Sum-rule bounds on the polarizability of BrF

BrF has a bond of 1.77 Å, with z pointing from Br to F. Ĥ is the Coulomb Hamiltonian of 6 electrons (38 more are frozen) in 6 orbitals: 10σ² 5π⁴ of Hartree–Fock (RHF) in aug-cc-pVDZ, and the 3 virtual combinations spanning their coupled response to an electric field along z. Its rounded integrals define a finite-basis problem, not the continuum one. Energies are in Eh, with totals counted from E(RHF) = −2671.766 Eh. The Fock levels are 10σ −0.665 (63% on F), 5π −0.456 (92% on Br), v₁ 0.059 and v₂ 0.394. Percentages are uncertified weights of orbitals on atoms and, below, of vectors in excitations i → a of the RHF determinant (only the largest are listed).

ψ is the lowest of 55 ¹A₁ states (in C₂v). An excited state n, at ω above it, has strength s = |⟨n|Z|ψ⟩|², where Z sums the electrons' coordinates. Bound α_zz = 2Σs/ω in atomic units, from the sums m_k = Σsωᵏ, which are expectation values in ψ, and a sharp floor under ω. Bounds are rounded outwards. Widths are taken from the printed bounds; other table entries, intermediate steps and diagnostics use unrounded values.

Z takes ψ into 54 excited ¹A₁ states, as 55% 10σ → v₁ and 42% 5π → v₂. The lowest (99% 5π² → v₁²) has ω ≥ Δ = 0.475. Both ψ and Δ come from an untimed diagonalization, and are then verified. The sums are m₀ = 6.72561, m₁ = 4.03249, m₂ = 2.48131 and m₃ = 1.57053. Putting every ω at Δ gives Unsöld's α_zz ≤ 2m₀/Δ = 13.451/0.475 ≈ 28.4. The mean is a₁ = m₁/m₀ = 0.59957, so by convexity α_zz ≥ 13.451/0.59957 ≈ 22.43. With the variance b₁² = m₂/m₀ − a₁² ≈ 0.00945, the worst case is a 2×2 matrix with elements a₁, b₁ and a* that has one level at Δ. That needs a* = 0.475 + 0.00945/(0.59957 − 0.475) ≈ 0.551, so α_zz ≤ 13.451/(0.59957 − 0.00945/0.5508) ≈ 23.10. From m₃ the true element is a₂ ≈ 0.7035, and 13.451/(0.59957 − 0.00945/0.7035) ≈ 22.948 is a lower bound again. In general the sums through m_2k fix k Lanczos steps, and α_zz = 2m₀/(a₁ − b₁²/(a₂ − b₂²/…)). As the derivatives of 1/ω alternate in sign, this is too low when cut off after a_k (Gauss), and too high when closed by the a* that puts a pole at Δ (Radau):
k | a_k | b_k | a* | α_zz ≥ | ≤ | width/middle
1 | 0.5996 | 0.09720 | 0.5508 | 22.43 | 23.10 | 2.9%
2 | 0.7035 | 0.2539 | 0.8972 | 22.948 | 23.009 | 0.27%
3 | 1.070 | 0.3744 | 1.288 | 22.9981 | 23.0043 | 0.027%

The 3 steps take 0.5 ms. At k = 2, Gauss puts the rounded strengths 4.948 at 0.541 and 1.777 at 0.762, and Radau 2.078 at 0.475, 4.555 at 0.647 and 0.092 at 1.079. The uncertified spectrum's main lines are 2.26 at 0.483 (83% 10σ → v₁), 4.29 at 0.650 (91% 5π → v₂) and 0.0819 at 1.010 (71% 10σ² → v₁²). Radau's pole at Δ gives 38% of its bound, but that level is dark. The upper side has 10% of the unrounded slack. The oscillator strengths sum to 2m₁ = 8.06, against 6 active electrons, and Kirkwood's continuum formula 4m₀²/6 = 30.16 is no lower bound here: it exceeds the upper one.

For comparison, coupled Hartree–Fock with all electrons and all of aug-cc-pVDZ gives α_zz = 27.4 (uncertified). At a frequency ν < 0.475, 2/ω becomes 1/(ω − ν) + 1/(ω + ν). At k = 3, the ν² coefficient of α_zz lies in [72.11, 72.46], and α_zz(ν) in:
ν | k = 1 | k = 2 | k = 3
0.14 | [23.72, 24.68] | [24.42, 24.54] | [24.513, 24.529]
0.28 | [28.6, 31.4] | [30.35, 30.94] | [30.77, 30.90]
0.43 | [46.1, 80.2] | [56.3, 74.0] | [65.1, 73.1]

Changing Br–F from 1.77 Å, with new orbitals:
Br–F | Δ | m₀ | a₁ | b₁ | α_zz at k = 1 | at k = 3
1.50 Å | 0.563 | 6.001 | 0.6900 | 0.0309 | [17.394, 17.438] | [17.4141, 17.4145]
2.10 Å | 0.340 | 7.141 | 0.4802 | 0.160 | [29.7, 33.2] | [33.007, 33.023]
2.40 Å | 0.256 | 7.025 | 0.4035 | 0.190 | [34.8, 42.4] | [42.255, 42.276]
2.80 Å | 0.202 | 5.889 | 0.3669 | 0.209 | [32.0, 43.1] | [42.914, 42.949]

So α_zz rises at each step from 1.50 Å to 2.80 Å.